Bounds on the charge gap of 1H-azepine in the Hubbard model

The molecule is C₆H₇N, with the SMILES C1=CC=CNC=C1. Its seven heavy atoms, numbered in that order, have one π orbital each, and the seven bonds are 1–2–…–7 and 1–7. The Hamiltonian is H = −t Σ hᵢⱼ + Σ εᵢnᵢ + U Σ nᵢ↑nᵢ↓, where hᵢⱼ = Σσ (c†ᵢσ cⱼσ + h.c.) hops along a bond. Here t = 1 and U = 1, so energies are in units of t. The site energy εᵢ is −2 on nitrogen 5, and 0 elsewhere.

E(N) is the lowest energy of this finite lattice model with N π electrons and any spin. We bound Δ = E(9) + E(7) − 2E(8), the model's ionization energy less its electron affinity.

Bounds are rounded outwards (lower ones down, upper ones up). Differences and percentages come from the printed numbers.

The Hückel levels are −2.834, −1.657, −1.247, 0, 0.445, 1.491 and 1.802, so eight free electrons close a shell below a gap of 0.445. Atom by atom, the frontier orbitals are (0.38, 0.38, −0.38, −0.38, 0.38, −0.38, −0.38) at 0 and (0.42, −0.42, −0.23, 0.52, 0, −0.52, 0.23) at 0.445.

energy | N = 7 | N = 8 | N = 9 | second difference
free electrons | −11.476 | −11.476 | −11.031 | 0.445
least interaction energy | 0 | 1 | 2 | 0
best determinant found (upper bounds) | −9.617 | −9.037 | −8.107 | 0.350
Lanczos vector (upper bounds) | −9.713 | −9.183 | −8.195 | 0.458

The Lanczos vectors have spins 1/2, 0 and 1/2. To prove Δ > 0, lower bounds on E(7) and E(9) must add up to more than 2×(−9.183) = −18.366. For each N we minimize ⟨H⟩ over moments for which ⟨A†B⟩ is a positive semidefinite matrix and ⟨A†(Σnᵢ − N)⟩ = 0, averaging over the symmetry (1↔2, 3↔7, 4↔6), and verify the dual solution in interval arithmetic. For N = 7 and 9 every multiplet has a member with total Sᶻ = ½, so that is fixed too. Rung 0 draws A and B from 1, cᵢσ, nᵢ, nᵢ↑nᵢ↓, cᵢ↑cᵢ↓ and the spins Sᵢ, and each later rung adds a family, all together with adjoints, spin-rotated images and i ↔ j.

rung | added | most moments | seconds | E(7) ≥ | E(8) ≥ | E(9) ≥ | Δ ≥ | Δ ≤
0 | – | 159 | 0.2 | −10.866 | −10.448 | −9.031 | −1.531 | 2.988
1 | nᵢ↓cᵢ↑ on the 7 atoms | 225 | 0.3 | −9.828 | −9.352 | −8.306 | 0.232 | 0.796
2 | Sᶻᵢcⱼ↑ + S⁻ᵢcⱼ↓ on the 7 bonds | 459 | 1.2 | −9.764 | −9.242 | −8.240 | 0.362 | 0.576
3 | Sᶻᵢcₖ↑ + S⁻ᵢcₖ↓ on the 7 pairs i, k two bonds apart | 861 | 4.7 | −9.744 | −9.215 | −8.222 | 0.400 | 0.522
4 | nᵢcⱼ↑ on the 7 bonds | 1315 | 12 | −9.736 | −9.209 | −8.213 | 0.417 | 0.510
5 | c†c and cc on all 21 pairs (the D, Q and G conditions) | 1930 | 35 | −9.722 | −9.190 | −8.200 | 0.444 | 0.472
6 | c†ⱼ↓cᵢ↑cᵢ↓ on the 7 bonds | 2425 | 51 | −9.718 | −9.187 | −8.199 | 0.449 | 0.466

Rung 1 is the first to prove Δ > 0. By the last, eight electrons are favoured over both 7 and 9 for every chemical potential between −9.183 + 9.718 = 0.535 and −8.199 + 9.183 = 0.984. From rung 6 on, the interaction provably widens the free gap of 0.445. Rung 2 shows that the determinants' 0.350 is too low. The last brackets on the three energies are 0.005, 0.004 and 0.004 wide, which makes that on Δ 0.017 wide, or 3.7% of the trial states' |Δ|.

Rung 6 gives these bounds when it is told less about the sector.

rung 6 with | E(7) ≥ | E(8) ≥ | E(9) ≥ | Δ ≥ | Δ ≤
no condition on Sᶻ | −9.721 | −9.187 | −8.203 | 0.442 | 0.466
only ⟨Σnᵢ⟩ = N | −9.721 | −9.187 | −8.203 | 0.442 | 0.466

These are some of the last rung's uncertified moments, with the symmetry-averaged trial states' in brackets.

moment | N = 7 | N = 8 | N = 9
⟨n₁⟩ | 0.910 (0.909) | 1.036 (1.036) | 1.223 (1.223)
⟨n₃⟩ | 0.978 (0.978) | 1.116 (1.116) | 1.215 (1.214)
⟨n₄⟩ | 0.799 (0.799) | 0.941 (0.940) | 1.152 (1.151)
⟨n₅⟩ | 1.625 (1.627) | 1.815 (1.816) | 1.821 (1.821)
Σ⟨nᵢ↑nᵢ↓⟩ | 1.634 (1.645) | 2.130 (2.138) | 2.734 (2.741)